The Lipkin–Meshkov–Glick model with 40 fermions: bounds from sums of squares

40 fermions occupy two 40-fold levels a distance 30 apart, in the multiplet of largest quasi-spin. They have the pair-scattering term −(S₊² + S₋²)/2 and an exchange term −0.5 (S_x² + S_y²). On the 41 states of S = 20, with [S_x, S_y] = iS_z,
H = −1.5 S_x² + 0.5 S_y² + 30 S_z.
Bound the lowest eigenvalue E.

Bounds are rounded outwards (lower ones down, upper ones up). Gaps and percentages come from the printed numbers, unless stated otherwise.

A coherent state along the unit vector n has ⟨S_x²⟩ = 390 n_x² + 10, so ⟨H⟩ = −585 n_x² + 195 n_y² + 600 n_z − 10. At n = (√0.7399, 0, −0.51), E ≤ −748.84. At the unrounded minimum the curvatures of ⟨H⟩/S are 43.12 and 78.00, so harmonic fluctuations would lower its −748.846 by (√78.00 − √43.12)²/4, to −750.129 (uncertified). With m the projection on the unrounded best n, the states m = 19 and 18 lie 60.6 and 119 above m = 20, and |⟨20|H|18⟩| ≈ 12.5. Mixing m ≥ 18 gives E ≤ −750.151, m ≥ 16 gives E ≤ −750.217 and m ≥ 12 gives E ≤ −750.224.

Berezin–Lieb. H is an integral over coherent-state projectors, which resolve the identity, of a function found by S_x → 21 n_x and S_x² → 21·21.5 n_x² − 10.5. So E is at least that function's minimum on the sphere. The function is −677.25 n_x² + 225.75 n_y² + 630 n_z + 10.5. Adding 677.25 (n² − 1) and completing squares, E ≥ 10.5 − 677.25 − 315²/677.25 ≥ −813.27.

Real squares. Adding 1.5 times the Casimir S_x² + S_y² + S_z² = 420 gives H + 630 = 2 S_y² + 1.5 S_z² + 30 S_z. Completing each square, E ≥ −630 − 15²/1.5 ≥ −780.00. Equality would need the sharp values S_y = 0 and S_z = −10, against ΔS_x ΔS_y ≥ |⟨S_z⟩|/2 = 5.

Complex squares are positive too, and bring in the commutators:
A = 0.0005 S_x − 0.03 iS_y, A†A = 0.00000025 S_x² + 0.0009 S_y² + 0.000015 S_z,
B = 1.5005 S_z + 14.985, B†B = 2.25150025 S_z² + 44.969985 S_z + 224.550225.
With 1.5005 times the Casimir,
H + 630.21 = 0.0005 S_x² + 2.0005 S_y² + 1.5005 S_z² + 30 S_z = A†A/0.0005 + B†B/1.5005 + r S_y² − 14.985²/1.5005,
where r = 2.0005 − 0.03²/0.0005 ≈ 0.20 > 0. So E ≥ −630.21 − 14.985²/1.5005 ≥ −779.87.

Diagonalization gives E ≤ −750.22467, which is about 1.38 below the best coherent state's −748.846. Gaps are shares of that 1.38. The ground state's unrounded moments give ⟨A†A/0.0005⟩ ≈ 13, ⟨B†B/1.5005⟩ ≈ 15 and ⟨r S_y²⟩ ≈ 1.5. The harmonic estimate is too high by 6.9%. The best sums of squares of polynomials of degree d in the spin give these bounds, beside the (uncertified) moments of their dual solutions. Each row has its own certificate, which isn't printed, so d = 1 can beat the rounded squares above.
d | operators | E ≥ | gap | ⟨S_x²⟩ | ⟨S_y²⟩ | ⟨S_z²⟩ | ⟨S_z⟩ | time
1 | 4 | −779.84400 | 2146% | 320.19 | 0.08 | 99.73 | −9.99 | 20 ms
2 | 9 | −750.52350 | 22% | 294.88 | 6.88 | 118.24 | −10.39 | 60 ms
3 | 16 | −750.23213 | 0.54% | 295.45 | 7.29 | 117.25 | −10.36 | 0.1 s
4 | 25 | −750.22529 | 0.045% | 295.50 | 7.31 | 117.19 | −10.35 | 0.4 s
exact | – | −750.22468 | – | 295.50 | 7.31 | 117.18 | −10.35 | –

For other spins, with the linear terms multiplied by S/20, the energy, that scale and each method's gap are below. The row S = 20 uses the figures above, and the others unrounded ones.
S | E ≤ | scale | Berezin–Lieb | real squares | d = 1 | d = 2
5 | −47.54 | 0.879 | 1890% | 777% | 763% | 12%
10 | −187.78 | 0.808 | 4000% | 1821% | 1803% | 40%
20 | −750.22 | 1.38 | 4569% | 2158% | 2146% | 22%
40 | −3000.21 | 2.62 | 4743% | 2281% | 2275% | 10%
80 | −12000.21 | 5.12 | 4823% | 2341% | 2337% | 5.1%